Three qubits, and one mode with transverse coupling

With Pauli matrices X, Y, Z and an untruncated oscillator a, in units of a's quantum,
H = 1.5(Z₁ + Z₂ + Z₃) + a†a + 0.8(X₁ + X₂ + X₃)(a + a†).
Bound the ground energy E from below, by sums of squares and by constraints on the ground state's moments.

Bounds are rounded outwards (lower ones down, upper ones up). Gaps and percentages come from the printed numbers, unless stated otherwise.

H is real and commutes with Z₁Z₂Z₃(−1)^(a†a) and permutations of the qubits. A Ritz state with up to 25 quanta gives E ≤ −6.67941, which is S ≈ 2.18 below the uncoupled level at −4.500. Dropping the square A†A with A = 0.8(X₁ + X₂ + X₃) + a leaves −1.92 + 1.5(Z₁ + Z₂ + Z₃) − 1.28(X₁X₂ + X₁X₃ + X₂X₃), so E ≥ −7.5060, a gap of 0.38 S.

Any other squares A†A may be dropped too, if what remains acts on the qubits alone. Letting A combine a, a† and qubit operators of the same symmetry gives −6.7760, closing 88% of that gap. Further terms in A, the best pair first, with the runners-up in brackets:
(X₁X₂a + X₁X₃a + X₂X₃a) and (X₁X₂a† + X₁X₃a† + X₂X₃a†): −6.7041, 97% closed (in their place, the pair with (Z₁Z₂a + Z₁Z₃a + Z₂Z₃a) would reach about −6.7279 and that with (Y₁Y₂a + Y₁Y₃a + Y₂Y₃a) −6.7415).
Z₁Z₂Z₃a and Z₁Z₂Z₃a†: −6.6949, 98% closed (in their place, the pair with (Y₁Y₂Z₃a + Y₁Z₂Y₃a + Z₁Y₂Y₃a) would reach about −6.6971 and that with (Y₁Y₂a + Y₁Y₃a + Y₂Y₃a) −6.6972).
(X₁X₂Z₃a + X₁Z₂X₃a + Z₁X₂X₃a) and (X₁X₂Z₃a† + X₁Z₂X₃a† + Z₁X₂X₃a†): −6.6863, 99% closed (in their place, the pair with (Z₁a + Z₂a + Z₃a) would reach about −6.6934 and that with (Y₁Y₂Z₃a + Y₁Z₂Y₃a + Z₁Y₂Y₃a) −6.6944).

Pruned and rounded, such a certificate is H = R + Σ Qᵢⱼvᵢ†vⱼ, with Q positive semidefinite and given by its lower triangle:
v = (X₁ + X₂ + X₃, i(Y₁ + Y₂ + Y₃), X₁X₂X₃, i(X₁X₂Y₃ + X₁Y₂X₃ + Y₁X₂X₃), a, a†, X₁X₂a + X₁X₃a + X₂X₃a, X₁X₂a† + X₁X₃a† + X₂X₃a†),
Q = [0.499; −0.195, 0.115; −0.006, −0.066, 1.458; 0.003, 0.016, −0.174, 0.024; 0.357, −0.125, −0.34, 0.042, 0.335; 0.257, −0.177, 0.346, −0.056, 0.105, 0.323; 0.084, −0.041, 0.303, −0.034, −0.01, 0.105, 0.08; −0.086, 0.057, −0.113, 0.018, −0.035, −0.104, −0.035, 0.034].
Expanding reproduces H's terms with oscillators, here up to adjoints and relabelling:
X₁a: 0.357 + 0.257 + 2·0.084 − 2·0.086 + 0.303 − 0.113 = 0.8
a†a: 0.335 + 0.323 + 3·0.08 + 3·0.034 = 1
iY₁a: 0.125 − 0.177 + 0.034 + 0.018 = 0
X₁Z₂a: 0.041 − 0.057 + 0.034 − 0.018 = 0
X₁X₂X₃a: 3·0.084 − 3·0.086 − 0.34 + 0.346 = 0
iX₁X₂Y₃a: 0.041 + 0.057 − 0.042 − 0.056 = 0
a²: 0.105 − 3·0.035 = 0
X₁X₂a²: −0.035 + 0.105 − 2·0.035 = 0
X₁X₂a†a: −2·0.01 − 2·0.104 + 2·0.08 + 2·0.034 = 0
What remains is R = −3.797 + 0.762(Z₁ + Z₂ + Z₃) − 0.878(X₁X₂ + X₁X₃ + X₂X₃) − 0.23(Y₁Y₂ + Y₁Y₃ + Y₂Y₃) − 0.048(Z₁Z₂ + Z₁Z₃ + Z₂Z₃) − 0.126(X₁X₂Z₃ + X₁Z₂X₃ + Z₁X₂X₃), whose lowest eigenvalue gives E ≥ −6.825. This short version closes 82% of the first gap.

Allowing every A that is linear in the oscillator is the same as minimizing ⟨H⟩ over moments of degree 2 with all ⟨A†A⟩ ≥ 0, and gives −6.6854. An eigenstate also has ⟨[H, O]⟩ = 0, which that optimum violates. Of the most violated cases, these four gain most, with shares from unrounded bounds:
[H, X₁X₂X₃a] = −0.8(X₁X₂ + X₁X₃ + X₂X₃) − X₁X₂X₃a + 3i(X₁X₂Y₃a + X₁Y₂X₃a + Y₁X₂X₃a) has the mean −0.022. Imposed alone, it closes 1.8% of what is left.
[H, X₁Z₂Z₃a] = −0.8Z₂Z₃ − 0.8i(X₁Y₂Z₃ + X₁Z₂Y₃) − X₁Z₂Z₃a + 3iY₁Z₂Z₃a − 1.6i(X₁Y₂Z₃a² + X₁Y₂Z₃a†a + X₁Z₂Y₃a² + X₁Z₂Y₃a†a) has the mean 0.025. Imposed alone, it closes 1.5% of what is left.
[H, X₁X₂a²] = −1.6(X₁a + X₂a) − 1.6X₁X₂X₃a − 2X₁X₂a² + 3i(X₁Y₂a² + Y₁X₂a²) has the mean −0.040. Imposed alone, it closes under 1% of what is left.
[H, X₁Z₂a] = −0.8Z₂ − 0.8iX₁Y₂ − 0.8X₁Z₂X₃ − X₁Z₂a + 3iY₁Z₂a − 1.6i(X₁Y₂a² + X₁Y₂a†a) has the mean −0.0085. Imposed alone, it closes under 1% of what is left.
A ground state has ⟨O†[H, O]⟩ ≥ 0 as well, since O cannot lower its energy. One case limits the fourth moment:
O = a²: ⟨1.6(X₁a†²a + X₂a†²a + X₃a†²a) + 2a†²a²⟩ ≤ 0.

In the table O runs over the products whose commutator fits the degree, and ⟨Oᵢ†[H, Oⱼ]⟩ is a positive matrix. A row keeps the bound from a subset of its constraints if that came out higher.
constraints | moments | lower bound | gap/S | time
degree 2: squares | 35 | −6.6854 | 0.0027 | 10 ms
and [H, O] | 35 | −6.6824 | 0.0014 | 10 ms
and O†[H, O] | 35 | −6.6815 | 9.6e-4 | 90 ms
degree 4: squares alone | 83 | −6.6853 | 0.0027 | 70 ms
and O†[H, O] for O = a² | 83 | −6.6847 | 0.0024 | 50 ms
and [H, O] | 83 | −6.6806 | 5.5e-4 | 50 ms
and O†[H, O] | 83 | −6.6806* | 5.5e-4 | 1 s
*Proved, but the solver was too inaccurate to tell whether these constraints give more.
Squares of degree 4 alone gain nothing beyond numerical accuracy, as their quartic terms cannot cancel. The solver's residuals are bounded with the ground state's ‖aᵏψ‖ ≤ 2.4ᵏ, which follows from taking those powers for O. Maximizing ⟨H⟩ under the last row's constraints gives E ≤ −6.6704 with no trial state.

With ⟨H⟩ held below the Ritz bound, the sixth row encloses these moments of the equal mixture of ground states:
moment | first row's optimum (uncertified) | proved
⟨Z₁⟩ | −0.415 | [−0.415, −0.409]
⟨X₁a⟩ | −1.986 | [−2.01, −1.97]
⟨a²⟩ | 4.766 | [4.74, 4.81]
⟨a†a⟩ | 4.713 | [4.68, 4.77]